The saturation field of the spin-½ Heisenberg diamond chain with bonds between its nodes

Each cell n ∈ ℤ has spins aₙ, bₙ and cₙ of length ½ (ħ = 1), and

H = H₀ − h Sᶻ_total, with H₀ = Σₙ [−aₙ·bₙ − aₙ·cₙ − bₙ·aₙ₊₁ − cₙ·aₙ₊₁ + 1.5 bₙ·cₙ + aₙ·aₙ₊₁].

Bracket h_sat, the least h at which the polarized state is a ground state.

Bounds and percentage ranges are rounded outwards (lower ends down, upper ends up), sometimes with a tiny safety margin. Excesses come from the printed numbers.

The polarized state has ⟨H₀⟩ = −4 × 1/4 + 1.5 × 1/4 + 1/4 = −0.375 per cell. A magnon (one spin lowered by a step) of momentum k costs an eigenvalue of h + T, where the Hermitian matrix T has

T_aa = 1 + cos k, T_bb = 0.25, T_cc = 0.25, T_ab = −0.5 (1 + e^(−ik)), T_ac = −0.5 (1 + e^(−ik)), T_bc = 0.75.

With u = cos k, det(h + T) = h(h − 0.5)(h + u + 2). The largest root in h is the same at every k (a flat band). Below it a magnon lowers the energy, so h_sat ≥ h₁ = 0.5.

For each spin let ν = ½ − Sᶻ and β = S⁺. Then, summing the quadratic form over sites, H = const + β†(h + T)β + V, with

V = Σₙ [−ν(aₙ)ν(bₙ) − ν(aₙ)ν(cₙ) − ν(bₙ)ν(aₙ₊₁) − ν(cₙ)ν(aₙ₊₁) + 1.5 ν(bₙ)ν(cₙ) + ν(aₙ)ν(aₙ₊₁)].

Magnons attract through ν(aₙ)ν(bₙ), ν(aₙ)ν(cₙ), ν(bₙ)ν(aₙ₊₁) and ν(cₙ)ν(aₙ₊₁), so h₁ might not suffice.

N magnons that change H₀ by E prove h_sat ≥ −E/N. On Bloch sums of the magnon pairs a₁b₁, a₁c₁, b₁a₂ and c₁a₂ with momentum 0, H₀ changes by [[0.25, 0.75, 0.5, 0], [0.75, 0.25, 0, 0.5], [0.5, 0, 0.25, 0.75], [0, 0.5, 0.75, 0.25]], with lowest level at most −0.9999, so h_sat ≥ 0.4999, not yet above h₁. Each row below limits the span from the first magnon to the last, in sites ordered a₁, b₁, c₁, a₂, …, which cramps the larger N.

N | greatest span | states | momentum | mean span | h_sat ≥ | above h₁?
2 | 48 | 144 | 0 | 1.7 | 0.6582 | yes
3 | 24 | 828 | 0 | 3.5 | 0.8084 | yes
4 | 16 | 1680 | 0 | 6.2 | 0.7933 | yes
5 | 12 | 1485 | 0 | 9.1 | 0.7578 | yes
6 | 12 | 2376 | π | 9.6 | 0.7990 | yes

The three magnons favour b₁a₂b₂ (18%), b₁a₂c₂ (18%) and c₁a₂b₂ (18%), with the rest spread over other configurations. A matrix-product state of bond dimension 16 has ⟨H₀⟩ ≤ −1.52273 and ⟨Sᶻ⟩ ≥ 0.10471 per cell, which gives h_sat ≥ (−0.375 + 1.52273)/(1.5 − 0.10471) ≥ 0.8225.

From above, H is the sum of the translates of

K = −a₁·b₁ − a₁·c₁ − b₁·a₂ − c₁·a₂ + (3/2) b₁·c₁ + a₁·a₂ − h[(1/2) (aᶻ₁ + aᶻ₂) + bᶻ₁ + cᶻ₁],

whose polarized state lies below all its states with 1, 2, 3 and 4 magnons beyond h ≈ 0.500, 1.00000, 0.250 and 0.000, so h_sat ≤ 1.00001. Longer runs of sites, and added terms that cancel between translates, give these upper bounds:

best cluster tried of each length | equal shares | best terms added | excess over 0.8225 | time
a₁…a₂ | 1.00001 | 1.00001 | 22% | 0.03 s
a₁…b₂ | 1.287 | 1.00001 | 22% | 0.06 s
a₁…c₂ | 1.00001 | 1.00001 | 22% | 0.06 s
a₁…a₃ | 0.938 | 0.876 | 6.5% | 0.08 s
a₁…b₃ | 1.156 | 0.876 | 6.5% | 0.2 s
a₁…c₃ | 1.00001 | 0.876 | 6.5% | 0.5 s
a₁…a₄ | 0.896 | 0.846 | 2.9% | 3 s

So 0.8225 ≤ h_sat ≤ 0.846, which exceeds h₁ by 64.5 to 69.2%. The lower bound comes from the matrix-product state, and the upper from the row a₁…a₄, by separate certificates that are not printed.

With coupling g on aₙ·aₙ₊₁, and 2, 3 and 4 magnons kept within spans of only 32, 16 and 10 sites, which can understate or hide their binding:

g | h₁ | reached at | from 2 to 4 magnons | best upper bound on a₁…c₃
0.25 | 0.5 | every k | not needed | 0.5001
0.5 | 0.5 | every k | 0.5776 (N = 4) | 0.6251
1.5 | 1 | k = π | 1.0898 (N = 3) | 1.1487
2 | 2 | k = π | not needed | 2.0001
3 | 4 | k = π | not needed | 4.0001